Ground state of a quantum tree with six Dirichlet ends

The wires are AB, BC, BD, CF, DE, FG, GH, GI, HK, IJ, IL, JM, CO, DO, FO, GO, HO, JO of length 1. On each, the Hamiltonian is −d²/dx². At an end marked O, ψ = 0. At the vertices A to M, ψ is continuous and its outgoing slopes add up to zero. Bound the lowest level λ₁.

Bounds are rounded outwards (lower ones down, upper ones up), and the tabulated energies are rounded up. Gaps come from the printed bounds.

The total length is 18, and cutting AB, DE, HK, IL or JM would isolate a part from O, so rearrangement onto an interval with one free end gives λ₁ ≥ π²/1296 ≥ 0.00761.

The torsion function w solves −w″ = 1. Its vertex values, named after the vertices, obey Σ(own − neighbour's)/ℓ = Σℓ/2, summed over a vertex's wires, of lengths ℓ:

2A − 2B = 1
−2A + 6B − 2C − 2D = 3
−2B + 6C − 2F = 3
−2B + 6D − 2E = 3
−2D + 2E = 1
−2C + 6F − 2G = 3
−F + 4G − H − I = 2
−2G + 6H − 2K = 3
−2G + 6I − 2J − 2L = 3
−2I + 6J − 2M = 3
−2H + 2K = 1
−2I + 2L = 1
−2J + 2M = 1

So (A, B, C, D, E, F, G, H, I, J, K, L, M) = (362, 318, 213, 247, 291, 189, 222, 199, 324, 250, 243, 368, 294)/88.

wire | ℓ | w, with x from the first end | maximum | ∫w | ∫w²
AB | 1 | 181/44 − x²/2 | 181/44 at A | 3.9470 | 15.601
BC | 1 | 159/44 − 61x/88 − x²/2 | 159/44 at B | 3.1004 | 9.732
BD | 1 | 159/44 − 27x/88 − x²/2 | 159/44 at B | 3.2936 | 10.903
CF | 1 | 213/88 + 5x/22 − x²/2 | 2.446 at x = 5/22 | 2.3674 | 5.612
DE | 1 | 247/88 + x − x²/2 | 3.307 at E | 3.1402 | 9.883
FG | 1 | 189/88 + 7x/8 − x²/2 | 2.531 at x = 7/8 | 2.4186 | 5.863
GH | 1 | 111/44 + 21x/88 − x²/2 | 2.551 at x = 21/88 | 2.4754 | 6.135
GI | 1 | 111/44 + 73x/44 − x²/2 | 81/22 at I | 3.1856 | 10.261
HK | 1 | 199/88 + x − x²/2 | 2.761 at K | 2.5947 | 6.755
IJ | 1 | 81/22 − 15x/44 − x²/2 | 81/22 at I | 3.3447 | 11.247
IL | 1 | 81/22 + x − x²/2 | 46/11 at L | 4.0152 | 16.144
JM | 1 | 125/44 + x − x²/2 | 147/44 at M | 3.1742 | 10.098
CO | 1 | 213/88 − 169x/88 − x²/2 | 2.420 at C | 1.2936 | 2.163
DO | 1 | 247/88 − 203x/88 − x²/2 | 2.807 at D | 1.4867 | 2.868
FO | 1 | 189/88 − 145x/88 − x²/2 | 2.148 at F | 1.1572 | 1.725
GO | 1 | 111/44 − 89x/44 − x²/2 | 111/44 at G | 1.3447 | 2.340
HO | 1 | 199/88 − 155x/88 − x²/2 | 2.261 at H | 1.2140 | 1.901
JO | 1 | 125/44 − 103x/44 − x²/2 | 125/44 at J | 1.5038 | 2.935

For a positive function, the least value of −w″/w is a lower bound (Barta), so λ₁ ≥ 1/max w ≥ 0.2391. As a trial state, w gives λ₁ ≤ ∫w/∫w² ≈ 45.057/132.17, at most 0.3410.

Grounding one more vertex (ψ = 0 there) gives a lowest level of at most λ₂. The new torsion function peaks at 4.116 for A, 4.059 for B, 119/30 for C, 4.123 for D, 4.153 for E, 125/34 for F, 23/6 for G, 4.028 for H, 3.982 for I, 4.053 for J, 4.074 for K, 4.045 for L and 4.084 for M. With F grounded it has A = 7/2, B = 3, C = 3/2, D = 5/2, E = 3, G = 30/17, H = 32/17, I = 54/17, J = 44/17, K = 81/34, L = 125/34, M = 105/34 and peaks at L, so Barta gives λ₂ ≥ 0.272.

The energy of w is 45.057/132.17 ≈ 0.3409, and its variance is 18/132.17 − 0.3409² ≈ 0.0200. Temple's inequality needs λ₂ above that energy, so 0.272 is of no use with w. Each further step solves −v″ = w and replaces w by v. The table gives its energy and variance, and Temple's bound both with λ₂ ≥ 0.272 and with λ₂ ≥ 0.378, which an exact count of levels proves.

step | upper | variance | lower, with 0.272 | with 0.378 | smaller gap/upper | time so far
1 | 0.3410 | 0.0200 | no bound | no bound | – | <1 ms
2 | 0.3331 | 0.000585 | no bound | 0.3200 | 3.9% | 3 ms
3 | 0.33211 | 9.0×10⁻⁵ | no bound | 0.3301 | 0.61% | 5 ms
4 | 0.33192 | 2.07×10⁻⁵ | no bound | 0.33147 | 0.14% | 9 ms

With the bound on λ₂ at 1.14 times the last energy, this converges slowly. On a wire of length ℓ, a solution of energy k² is fixed by its end values, which allows an exact count. The number of levels below k² is Σ⌊kℓ/π⌋ plus the number of negative Gaussian pivots of the vertex matrix with diagonal Σ cot kℓ and off-diagonals −1/sin kℓ.

Here every kℓ is below π, so only the pivots count.

k | pivots, A to M | count
0.5759 | 1.54, 2.43, 3.23, 2.64, 0.262, 2.19, 4.62, 3.89, 3.75, 3.72, 0.634, 0.356, 0.0021 | 0
0.576 | 1.54, 2.43, 3.23, 2.64, 0.261, 2.19, 4.62, 3.89, 3.75, 3.72, 0.634, 0.356, −0.00024 | 1

The count alone gives 0.33166 ≤ λ₁ ≤ 0.33178.